Free energy of a spin-1 Heisenberg cluster of seven sites

Quantum spins a, b, c, d, e, f, g of size 1 have H = ΣJ S·S′ = a·b + b·c + c·d + c·e + c·f + c·g. With ħ and Boltzmann's constant 1, bound F = −T ln Z at T = 2.

Bounds are rounded outwards (lower ones down, upper ones up), and the gaps between them come from the printed numbers.

There are 3⁷ = 2187 states. With X = S(S + 1) = 2, the means mₙ of Hⁿ over them are m₁ = 0, m₂ = ΣJ²XX′/3 = (6×2²)/3 = 8 and, with no triangles, m₃ = −ΣJ³XX′/6 = −(6×2²)/6 = −4. Exact integer traces give the next ones as 1408/9, −2140/9, 39128/9, −318668/27.

Adding angular momenta, b·(a + c) ≥ −3 and c·(d + e + f + g) ≥ −5, so H ≥ −8. Parallel spins give the ceiling 6.

Z/2187 is the mean over the spectrum of φ(x) = exp(−(1/2)x), whose derivatives alternate in sign. A Gauss, Radau or Lobatto rule replaces the spectrum by a few weighted nodes with the same first K moments. It fixes none, one or both of those two ends as nodes, and the others are the roots of an orthogonal polynomial. By Hermite's remainder it overestimates Z if it has a node at −8, and otherwise underestimates it.
K = 2: Radau gives (1/9) φ(−8) + (8/9) φ(1) ≈ 6.066 + 0.539, so F ≥ −19.157.
   Radau gives (9/11) φ(−4/3) + (2/11) φ(6) ≈ 1.5936 + 0.0091, so F ≤ −16.323.
K = 3: Lobatto gives (31/539) φ(−8) + 0.8246 φ(−3/10) + (52/441) φ(6) ≈ 3.140 + 0.958 + 0.006, so F ≥ −18.205.
   Gauss, from the roots of 2x² + x − 16, gives 0.4560 φ((−1 − √129)/4) + 0.5440 φ((−1 + √129)/4) ≈ 2.137 + 0.149, so F ≤ −17.034.
K = 4: Radau, from the roots of 234x² − 290x − 1465, gives 0.02571 φ(−8) + 0.5644 φ(−1.958) + 0.4099 φ(3.197) ≈ 1.404 + 1.502 + 0.083, so F ≥ −17.571.
   Radau, from the roots of 279x² + 750x − 1418, gives 0.29971 φ(−3.9688) + 0.63828 φ(1.2806) + (407/6563) φ(6) ≈ 2.180 + 0.336 + 0.003, so F ≤ −17.228.
K = 5: Lobatto, from the roots of 2763x² + 2340x − 15569, gives 0.015806 φ(−8) + 0.41583 φ(−2.8347) + 0.52464 φ(1.9878) + 0.043721 φ(6) ≈ 0.863 + 1.716 + 0.194 + 0.002, so F ≥ −17.422.
   Gauss, from the roots of 3663x³ + 5166x² − 69049x − 26676, gives 0.16216 φ(−4.9326) + 0.5768 φ(−0.3785) + 0.2610 φ(3.901) ≈ 1.910 + 0.697 + 0.037, so F ≤ −17.325.
K = 6: Radau, from the roots of x³ − 0.8469x² − 16.05x + 6.849, gives 0.009111 φ(−8) + 0.2585 φ(−3.822) + 0.5358 φ(0.4220) + 0.1966 φ(4.247) ≈ 0.497 + 1.747 + 0.434 + 0.024, so F ≥ −17.369.
   Radau, from the roots of x³ + 3.96786x² − 11.9753x − 20.2811, gives 0.105485 φ(−5.47807) + 0.49237 φ(−1.3119) + 0.3742 φ(2.822) + 0.02798 φ(6) ≈ 1.6321 + 0.9488 + 0.0913 + 0.0014, so F ≤ −17.347.

Twenty traces took 3 s. Gaps are relative to −T ln 2187 − F, which is 1.98 at the last row's midpoint, and K = 11 is skipped.
K | F ≥ | F ≤ | gap
6 | −17.369 | −17.347 | 1.1%
7 | −17.3587 | −17.3541 | 0.23%
8 | −17.35639 | −17.35552 | 0.044%
9 | −17.35596 | −17.35581 | 0.0076%
10 | −17.355888 | −17.355864 | 0.0012%
12 | −17.35587483 | −17.35587438 | 2.3×10⁻⁵%
For the lower bound at K = 6, the bond-by-bond floor −12 gives −17.401, and the floor −7.56 from a certified diagonalization gives −17.366.

Lieb's coherent-state bounds put Z/2187 between those of classical spins of lengths S and S + 1. On this tree they are products of sinh(u)/u over bonds, where u is |J|/T times the two lengths. The shorter spins have u = 1/2 (×6) and the longer ones 2 (×6), so −22.53 ≤ F ≤ −15.87.

The susceptibility has χT = tr M²e^(−H/T)/Z, with M = ΣSᶻ. The same rules bound that trace, on the spectrum weighted by M², and it is divided by the opposite bound on Z. The mean of M² over all states is ΣX/3 = 14/3, that of M²H is (2/9)ΣJXX′ = 16/3, and higher powers of H give 1288/27, 2392/27, 81848/81, 129272/81. With K = 12:
T | F ≥ | F ≤ | χT ≥ | χT ≤
8 | −62.030 | −62.029 | 4.086 | 4.087
4 | −31.779 | −31.778 | 3.686 | 3.687
2 | −17.356 | −17.355 | 3.351 | 3.352
1 | −11.130 | −11.128 | 3.491 | 3.495
1/2 | −8.86 | −8.81 | 3.61 | 4.26